Adsorbed layer on the Lieb lattice, with V₁, V₂, V₃, W, ε_A and ε_B

The infinite Lieb lattice consists of the integer points (x, y) with no odd coordinate (type A) or one (type B), with metric R² = x² + y². Each site has an occupation n = 0 or 1, and H = Σ V nᵢnⱼ + Σ W nᵢnⱼnₖ, counting each pair once, with couplings labelled by symmetry class. A particle also costs ε_A on type A and ε_B on type B. The particles model adatoms on the top (A) and bridge (B) sites of an fcc(100) face, ignoring any lower symmetry of the substrate. W acts on every image of the right triangle (0,0), (1,0), (0,1) (4/3 per site).

class | R² | example | pairs per site
1 | 1 | (0,0) to (1,0), A–B | 4/3
2 | 2 | (1,0) to (0,1), B–B | 4/3
3 | 4 | (0,0) to (2,0), A–A | 2/3

Bound the least energy per site E₀ at each coverage θ from 0 to 1, for (V₁, V₂, V₃, W, ε_A, ε_B) = (12, 2, 3, 2, 0, 10), (4, 2, 1, −1, 1, 0), (10, 4, 2, 3, 0, 2), (4, 2, 1, −1, 0, 1) and (12, 5, 5, −1, 0, 6).

With spatial averages θ = ⟨n⟩, P = ⟨nᵢnⱼ⟩ and T = ⟨nᵢnⱼnₖ⟩, the energy per site is E = (4/3)V₁P₁ + (4/3)V₂P₂ + (2/3)V₃P₃ + (4/3)WT + (1/3)ε_A θ_A + (2/3)ε_B θ_B. An inequality that holds in every state of a small cluster can be averaged over all the cluster's symmetry images. That makes it a linear constraint on these moments in any configuration, periodic or not. Below, a, b, c, … are the values on a cluster's sites, in order, and brackets give the classes of their pairs. Coexisting domains of two structures attain the chord between their points (θ, E). Kanamori's method proves a chord to be E₀ by writing E minus the chord as a sum of nonnegative terms. Overall θ = (θ_A + 2θ_B)/3.

For (12, 2, 3, 2, 0, 10), E = (20/3)θ_B + 16P₁ + (8/3)P₂ + 2P₃ + (8/3)T. A search of periodic cells suggests these structures, with moments (θ_A, θ_B, P₁, P₂, P₃, T):
I: the empty lattice; (0, 0, 0, 0, 0, 0); θ = 0, E = 0
II: particles only where x + y ≡ 0 mod 4 (6-site √2×√2 cell); (1/2, 0, 0, 0, 0, 0); θ = 1/6, E = 0
III: particles on type A and vacancies on type B; (1, 0, 0, 0, 1, 0); θ = 1/3, E = 2
IV: vacancies on type A and particles on type B; (0, 1, 0, 1, 0, 0); θ = 2/3, E = 28/3
V: vacancies only where x + y ≡ 0 mod 4 (6-site √2×√2 cell); (1/2, 1, 1/2, 1, 0, 1/2); θ = 5/6, E = 56/3
VI: the full lattice; (1, 1, 1, 1, 1, 1); θ = 1, E = 30

Chord I–II is exact, as E = (20/3)θ_B + 16P₁ + (8/3)P₂ + 2P₃ + (8/3)T ≥ 0.
On the straight row a (0,0), b (1,0), c (2,0) [types ABA; ab, bc in class 1; ac in 3], the integer N = a+b+c has ⟨N⟩ = 2θ_A + θ_B and ⟨N²⟩ = 2θ_A + θ_B + 4P₁ + 2P₃, so (N−1)(N−2) ≥ 0 gives L₁ = 1 − 2θ_A − θ_B + 2P₁ + P₃ ≥ 0.
Chord II–III is exact, as E − (12θ − 2) = 2L₁ + (2/3)θ_B + 12P₁ + (8/3)P₂ + (8/3)T ≥ 0.
On (0,0), (1,0) [types AB; in class 1], L₂ = ⟨(1−a)(1−b)⟩ = 1 − θ_A − θ_B + P₁ ≥ 0.
On the right triangle a (0,0), b (1,0), c (0,1) [types ABB; ab, ac in 1; bc in 2], (a+b+c−1)(a+b+c−2) ≥ 0 gives L₃ = 1 − θ_A − 2θ_B + 2P₁ + P₂ ≥ 0.
Chord III–IV is exact, as E − (22θ − 16/3) = 2L₁ + (2/3)L₂ + (8/3)L₃ + 6P₁ + (8/3)T ≥ 0.
On (1,0), (0,1) [types BB; in class 2], L₄ = ⟨(1−a)(1−b)⟩ = 1 − 2θ_B + P₂ ≥ 0.
On (0,0), (1,0), (0,1) [types ABB; ab, ac in 1; bc in 2; abc in T], ⟨b(1−a)(1−c) + c(1−a)(1−b)⟩ = 2θ_B − 2P₁ − 2P₂ + 2T, so L₅ = θ_B − P₁ − P₂ + T ≥ 0.
Chord IV–V is exact, as E − (56θ − 28) = 2L₁ + (44/3)L₂ + (16/3)L₄ + (8/3)L₅ + 6(1 − θ_B) ≥ 0.
On (0,0), (2,0) [types AA; in class 3], L₆ = ⟨(1−a)(1−b)⟩ = 1 − 2θ_A + P₃ ≥ 0.
Chord V–VI is exact, as E − (68θ − 38) = (56/3)L₂ + (16/3)L₄ + (8/3)L₅ + 2L₆ + 12(1 − θ_B) ≥ 0.

So at chemical potential μ the ground state has θ = 1/6 for 0 < μ < 12, θ = 1/3 for 12 < μ < 22, θ = 2/3 for 22 < μ < 56 and θ = 5/6 for 56 < μ < 68. A linear program at fixed θ also bounds E₀, starting from the range that the one-site moments leave each term alone (Fréchet's inequalities). The table gives its bound at the θ of II, III, IV and V as larger clusters are admitted, and the worst gap there, relative to the 412/81 by which IV beats a random arrangement with the same θ, which has E = 1168/81.

θ | 1/6 | 1/3 | 2/3 | 5/6 | gap
each term alone (Fréchet) | 0 | 5/3 | 28/3 | 56/3 | 6.6%
plus L on ≤ 3 sites | 0 | 2 | 28/3 | 56/3 | 0

For (4, 2, 1, −1, 1, 0), E = (1/3)θ_A + (16/3)P₁ + (8/3)P₂ + (2/3)P₃ − (4/3)T. The candidates are:
I: θ = 0, E = 0
VII: particles only where y ≡ 1 mod 2 (3-site cell); (0, 1/2, 0, 0, 0, 0); θ = 1/3, E = 0
IV: θ = 2/3, E = 8/3
V: θ = 5/6, E = 29/6
VI: θ = 1, E = 23/3

On (0,0), (1,0), (0,1) [types ABB; bc in class 2; abc in T], L₇ = ⟨bc(1−a)⟩ = P₂ − T ≥ 0.
Chord I–VII is exact, as E = (4/3)L₇ + (1/3)θ_A + (16/3)P₁ + (4/3)P₂ + (2/3)P₃ ≥ 0.
On the sites of L₅, L₈ = ⟨(1−a)(1−b)(1−c)⟩ = 1 − θ_A − 2θ_B + 2P₁ + P₂ − T ≥ 0.
Chord VII–IV is exact, as E − (8θ − 8/3) = (1/3)L₄ + (7/3)L₈ + (2/3)P₁ + (2/3)P₃ + T ≥ 0.
Chord IV–V is exact, as E − (13θ − 6) = (2/3)L₁ + (4/3)L₂ + (4/3)L₄ + (4/3)L₈ + (4/3)(1 − θ_B) ≥ 0.
Chord V–VI is exact, as E − (17θ − 28/3) = (8/3)L₂ + (4/3)L₄ + (2/3)L₆ + (4/3)L₈ + (10/3)(1 − θ_B) ≥ 0.
So θ = 1/3 for 0 < μ < 8, θ = 2/3 for 8 < μ < 13 and θ = 5/6 for 13 < μ < 17.

For (10, 4, 2, 3, 0, 2), E = (4/3)θ_B + (40/3)P₁ + (16/3)P₂ + (4/3)P₃ + 4T. The candidates are:
I: θ = 0, E = 0
II: θ = 1/6, E = 0
VII: θ = 1/3, E = 2/3
VIII: particles only at (0,0), (2,1), (1,2), (3,2), (2,3), with periods (4,0), (0,4) (12-site 2×2 cell); (1/4, 1/2, 0, 1/4, 0, 0); θ = 5/12, E = 2
IV: θ = 2/3, E = 20/3
V: θ = 5/6, E = 46/3
VI: θ = 1, E = 76/3

Chord I–II is exact, as E = (4/3)θ_B + (40/3)P₁ + (16/3)P₂ + (4/3)P₃ + 4T ≥ 0.
On a (0,0), b (1,0), c (2,0), d (0,1), e (2,1), f (0,2) [types ABABBA], add these lines, whose means follow the arrows:
  −(a + c) → −2θ_A
  −(b + d) → −2θ_B
  ab + ad + bc + ce + df → 5P₁
  bd + be → 2P₂
  ac + af → 2P₃
  cd − ef → 0, in a further class 4, with R² = 5
  −(abd + bce) → −2T
Over 2⁶ states the least sum is −1, so L₉ = 1 − 2θ_A − 2θ_B + 5P₁ + 2P₂ + 2P₃ − 2T ≥ 0.
Chord II–VII is exact, as E − (4θ − 2/3) = (2/3)L₉ + 10P₁ + 4P₂ + (16/3)T ≥ 0.
Chord VII–VIII is exact, as E − (16θ − 14/3) = 4L₃ + (2/3)L₉ + 2P₁ + (16/3)T ≥ 0.
Chord VIII–IV is exact, as E − ((56/3)θ − 52/9) = (4/9)L₁ + (16/3)L₃ + (16/9)P₁ + (8/9)P₃ + 4T ≥ 0.
Chord IV–V is exact, as E − (52θ − 28) = (52/3)L₂ + (28/3)L₄ + 4L₅ + (4/3)(1 − θ_B) + (4/3)P₃ ≥ 0.
Chord V–VI is exact, as E − (60θ − 104/3) = (52/3)L₂ + (28/3)L₄ + 4L₅ + (4/3)L₆ + (20/3)(1 − θ_B) ≥ 0.
So θ = 1/6 for 0 < μ < 4, θ = 1/3 for 4 < μ < 16, θ = 5/12 for 16 < μ < 56/3, θ = 2/3 for 56/3 < μ < 52 and θ = 5/6 for 52 < μ < 60.

For (4, 2, 1, −1, 0, 1), E = (2/3)θ_B + (16/3)P₁ + (8/3)P₂ + (2/3)P₃ − (4/3)T. The candidates are:
I: θ = 0, E = 0
II: θ = 1/6, E = 0
VII: θ = 1/3, E = 1/3
IX: particles only at (0,0), (1,0), (1,2), with periods (2,2), (2,−2) (6-site √2×√2 cell); (1/2, 1/2, 1/4, 0, 0, 0); θ = 1/2, E = 5/3
IV: θ = 2/3, E = 10/3
V: θ = 5/6, E = 16/3
VI: θ = 1, E = 8

Chord I–II is exact, as E = (4/3)L₇ + (2/3)θ_B + (16/3)P₁ + (4/3)P₂ + (2/3)P₃ ≥ 0.
Chord II–VII is exact, as E − (2θ − 1/3) = (2/3)L₇ + (1/3)L₉ + (11/3)P₁ + (4/3)P₂ ≥ 0.
On a (0,0), b (1,0), c (2,0), d (0,1), e (2,1), f (1,2) [types ABABBB], add:
  −3(a + c) → −6θ_A
  −2(d + e) − 4b → −8θ_B
  4(ab + bc) + 2(ad + ce) → 12P₁
  2(bd + be) + df + ef → 6P₂
  4ac → 4P₃
  ae + cd − (af + cf) → 0, in class 4
  −3(abd + bce) → −6T
Over 2⁶ states the least sum is −4, so L₁₀ = 2 − 3θ_A − 4θ_B + 6P₁ + 3P₂ + 2P₃ − 3T ≥ 0.
Chord VII–IX is exact, as E − (8θ − 7/3) = (5/3)L₈ + (1/3)L₁₀ + (4/3)T ≥ 0.
Chord IX–IV is exact, as E − (10θ − 10/3) = (2/3)L₁ + (2/3)L₄ + 2L₈ + (2/3)T ≥ 0.
Chord IV–V is exact, as E − (12θ − 14/3) = (2/3)L₁ + (4/3)L₂ + (4/3)L₄ + (4/3)L₈ ≥ 0.
Chord V–VI is exact, as E − (16θ − 8) = (8/3)L₂ + (4/3)L₄ + (2/3)L₆ + (4/3)L₈ + 2(1 − θ_B) ≥ 0.
So θ = 1/6 for 0 < μ < 2, θ = 1/3 for 2 < μ < 8, θ = 1/2 for 8 < μ < 10, θ = 2/3 for 10 < μ < 12 and θ = 5/6 for 12 < μ < 16.

For (12, 5, 5, −1, 0, 6), E = 4θ_B + 16P₁ + (20/3)P₂ + (10/3)P₃ − (4/3)T. The candidates are:
I: θ = 0, E = 0
II: θ = 1/6, E = 0
X: particles only where 2x + y ≡ 0 mod 4 (6-site cell); (1/2, 1/4, 0, 0, 1/4, 0); θ = 1/3, E = 11/6
VIII: θ = 5/12, E = 11/3
IV: θ = 2/3, E = 32/3
V: θ = 5/6, E = 18
VI: θ = 1, E = 86/3

Chord I–II is exact, as E = (4/3)L₇ + 4θ_B + 16P₁ + (16/3)P₂ + (10/3)P₃ ≥ 0.
Chord II–X is exact, as E − (11θ − 11/6) = (1/3)L₁ + (3/2)L₉ + (47/6)P₁ + (11/3)P₂ + (5/3)T ≥ 0.
Chord X–VIII is exact, as E − (22θ − 11/2) = (1/3)L₁ + (11/3)L₃ + (3/2)L₉ + (1/2)P₁ + (5/3)T ≥ 0.
Chord VIII–IV is exact, as E − (28θ − 8) = (4/3)L₁ + (16/3)L₃ + (4/3)L₈ + 2P₃ ≥ 0.
Chord IV–V is exact, as E − (44θ − 56/3) = (10/3)L₁ + (20/3)L₂ + (16/3)L₄ + (4/3)L₈ + 2(1 − θ_B) ≥ 0.
Chord V–VI is exact, as E − (64θ − 106/3) = (40/3)L₂ + (16/3)L₄ + (10/3)L₆ + (4/3)L₈ + 12(1 − θ_B) ≥ 0.
So θ = 1/6 for 0 < μ < 11, θ = 1/3 for 11 < μ < 22, θ = 5/12 for 22 < μ < 28, θ = 2/3 for 28 < μ < 44 and θ = 5/6 for 44 < μ < 64. At θ = 2/3 the linear program's bound, with Fréchet's inequalities always kept, drops from 32/3 to 31/3 without L₁ and 95/9 without L₈. No other single L matters there.

The searches whose results were kept took 0.6 s.